Ground state of a quantum graph with one independent loop and seven Dirichlet ends

The wires are AB, BC, CD, CE, CF, DG, EJ, FH, HI, IJ, IK, IL, KM, BO, DO, EO, FO, HO, JO, KO of length 1. On each, the Hamiltonian is −d²/dx². At an end marked O, ψ = 0. At the vertices A to M, ψ is continuous and its outgoing slopes add up to zero. Bound the lowest level λ₁.

Bounds are rounded outwards (lower ones down, upper ones up), and the tabulated energies are rounded up. Gaps come from the printed bounds.

The total length is 20, and cutting AB, DG, IL or KM would isolate a part from O, so rearrangement onto an interval with one free end gives λ₁ ≥ π²/1600 ≥ 0.00616.

The torsion function w solves −w″ = 1. Its vertex values, named after the vertices, obey Σ(own − neighbour's)/ℓ = Σℓ/2, summed over a vertex's wires, of lengths ℓ:

2A − 2B = 1
−2A + 6B − 2C = 3
−B + 4C − D − E − F = 2
−2C + 6D − 2G = 3
−2C + 6E − 2J = 3
−2C + 6F − 2H = 3
−2D + 2G = 1
−2F + 6H − 2I = 3
−H + 4I − J − K − L = 2
−2E − 2I + 6J = 3
−2I + 6K − 2M = 3
−2I + 2L = 1
−2K + 2M = 1

So (A, B, C, D, E, F, G, H, I, J, K, L, M) = (180, 149, 174, 149, 137, 137, 180, 144, 202, 144, 163, 233, 194)/62.

wire | ℓ | w, with x from the first end | maximum | ∫w | ∫w²
AB | 1 | 90/31 − x²/2 | 90/31 at A | 2.73656 | 7.5110
BC | 1 | 149/62 + 28x/31 − x²/2 | 2.811 at x = 28/31 | 2.68817 | 7.2412
CD | 1 | 87/31 + 3x/31 − x²/2 | 2.811 at x = 3/31 | 2.68817 | 7.2412
CE | 1 | 87/31 − 3x/31 − x²/2 | 87/31 at C | 2.59140 | 6.7464
CF | 1 | 87/31 − 3x/31 − x²/2 | 87/31 at C | 2.59140 | 6.7464
DG | 1 | 149/62 + x − x²/2 | 90/31 at G | 2.73656 | 7.5110
EJ | 1 | 137/62 + 19x/31 − x²/2 | 2.398 at x = 19/31 | 2.34946 | 5.5224
FH | 1 | 137/62 + 19x/31 − x²/2 | 2.398 at x = 19/31 | 2.34946 | 5.5224
HI | 1 | 72/31 + 89x/62 − x²/2 | 101/31 at I | 2.87366 | 8.3322
IJ | 1 | 101/31 − 27x/62 − x²/2 | 101/31 at I | 2.87366 | 8.3322
IK | 1 | 101/31 − 4x/31 − x²/2 | 101/31 at I | 3.02688 | 9.1964
IL | 1 | 101/31 + x − x²/2 | 3.758 at L | 3.59140 | 12.9204
KM | 1 | 163/62 + x − x²/2 | 97/31 at M | 2.96237 | 8.7978
BO | 1 | 149/62 − 59x/31 − x²/2 | 2.403 at B | 1.28495 | 2.1338
DO | 1 | 149/62 − 59x/31 − x²/2 | 2.403 at D | 1.28495 | 2.1338
EO | 1 | 137/62 − 53x/31 − x²/2 | 2.210 at E | 1.18817 | 1.8200
FO | 1 | 137/62 − 53x/31 − x²/2 | 2.210 at F | 1.18817 | 1.8200
HO | 1 | 72/31 − 113x/62 − x²/2 | 72/31 at H | 1.24462 | 2.0000
JO | 1 | 72/31 − 113x/62 − x²/2 | 72/31 at J | 1.24462 | 2.0000
KO | 1 | 163/62 − 66x/31 − x²/2 | 2.629 at K | 1.39785 | 2.5314

For a positive function, the least value of −w″/w is a lower bound (Barta), so λ₁ ≥ 1/max w ≥ 0.2660. As a trial state, w gives λ₁ ≤ ∫w/∫w² ≈ 44.8925/116.060, at most 0.3869.

A bound on λ₂ comes from the trace of the Green function. Between vertices it is the inverse R of the conductance matrix, and 496R has the lower triangle

A: 800
B: 304 304
C: 112 112 224
D: 56 56 112 304
E: 44 44 88 44 225
F: 44 44 88 44 39 225
G: 56 56 112 304 44 44 800
H: 20 20 40 20 29 91 20 233
I: 16 16 32 16 48 48 16 112 288
J: 20 20 40 20 91 29 20 47 112 233
K: 8 8 16 8 24 24 8 56 144 56 320
L: 16 16 32 16 48 48 16 112 288 112 144 784
M: 8 8 16 8 24 24 8 56 144 56 320 144 816

Setting ψ = 0 at all vertices lowers no level, and reduces Σ1/λₙ by T = Σℓ(Rᵤᵤ + Rᵤᵥ + Rᵥᵥ)/3 = (1408 + 640 + 640 + 537 + 537 + 1408 + 549 + 549 + 633 + 633 + 752 + 1360 + 1456 + 304 + 304 + 225 + 225 + 233 + 233 + 320)/1488 = 6473/744. It leaves the lowest levels π² and π². So 1/λ₁ ≤ T + 1/π², or λ₁ ≥ 0.1136, and 1/λ₂ ≤ T + 2/π² − 1/0.3869, or λ₂ ≥ 0.158. That fails to clear 0.3869.

Grounding one more vertex (ψ = 0 there) gives a lowest level of at most λ₂. The new torsion function peaks at 37/10 for A, 69/19 for B, 47/14 for C, 69/19 for D, 3.287 for E, 3.287 for F, 37/10 for G, 2.704 for H, 49/18 for I, 2.704 for J, 2.838 for K, 2.827 for L and 109/34 for M. With H grounded it has A = 630/233, B = 1027/466, C = 561/233, D = 1027/466, E = 895/466, F = 607/466, G = 630/233, I = 499/233, J = 432/233, K = 965/466, L = 1231/466, M = 599/233 and peaks at A and at G, so Barta gives λ₂ ≥ 0.369.

The energy of w is 44.8925/116.060 ≈ 0.3868, and its variance is 20/116.060 − 0.3868² ≈ 0.0227. Temple's inequality needs λ₂ above that energy, so 0.369 is of no use with w. Each further step solves −v″ = w and replaces w by v. The table gives its energy and variance, and Temple's bound both with λ₂ ≥ 0.369 and with λ₂ ≥ 0.536, which an exact count of levels proves.

step | upper | variance | lower, with 0.369 | with 0.536 | smaller gap/upper | time so far
1 | 0.3869 | 0.0227 | no bound | 0.2346 | 39% | <1 ms
2 | 0.38113 | 0.00051 | no bound | 0.3778 | 0.87% | 3 ms
3 | 0.37992 | 0.00018 | no bound | 0.3787 | 0.32% | 5 ms
4 | 0.379364 | 8.7×10⁻⁵ | no bound | 0.37880 | 0.15% | 9 ms

With the bound on λ₂ at 1.41 times the last energy, this converges slowly. On a wire of length ℓ, a solution of energy k² is fixed by its end values, which allows an exact count. The number of levels below k² is Σ⌊kℓ/π⌋ plus the number of negative Gaussian pivots of the vertex matrix with diagonal Σ cot kℓ and off-diagonals −1/sin kℓ.

Here every kℓ is below π, so only the pivots count.

k | pivots, A to M | count
0.6154 | 1.41, 2.12, 4.24, 3.54, 3.39, 3.18, 0.472, 3.18, 4.72, 2.36, 3.39, 0.354, 0.0013 | 0
0.6155 | 1.41, 2.12, 4.24, 3.54, 3.39, 3.18, 0.471, 3.18, 4.71, 2.36, 3.39, 0.353, −0.00032 | 1

The count alone gives 0.37871 ≤ λ₁ ≤ 0.37885. The iteration's best lower bound is sharper, so in all 0.37880 ≤ λ₁ ≤ 0.37885.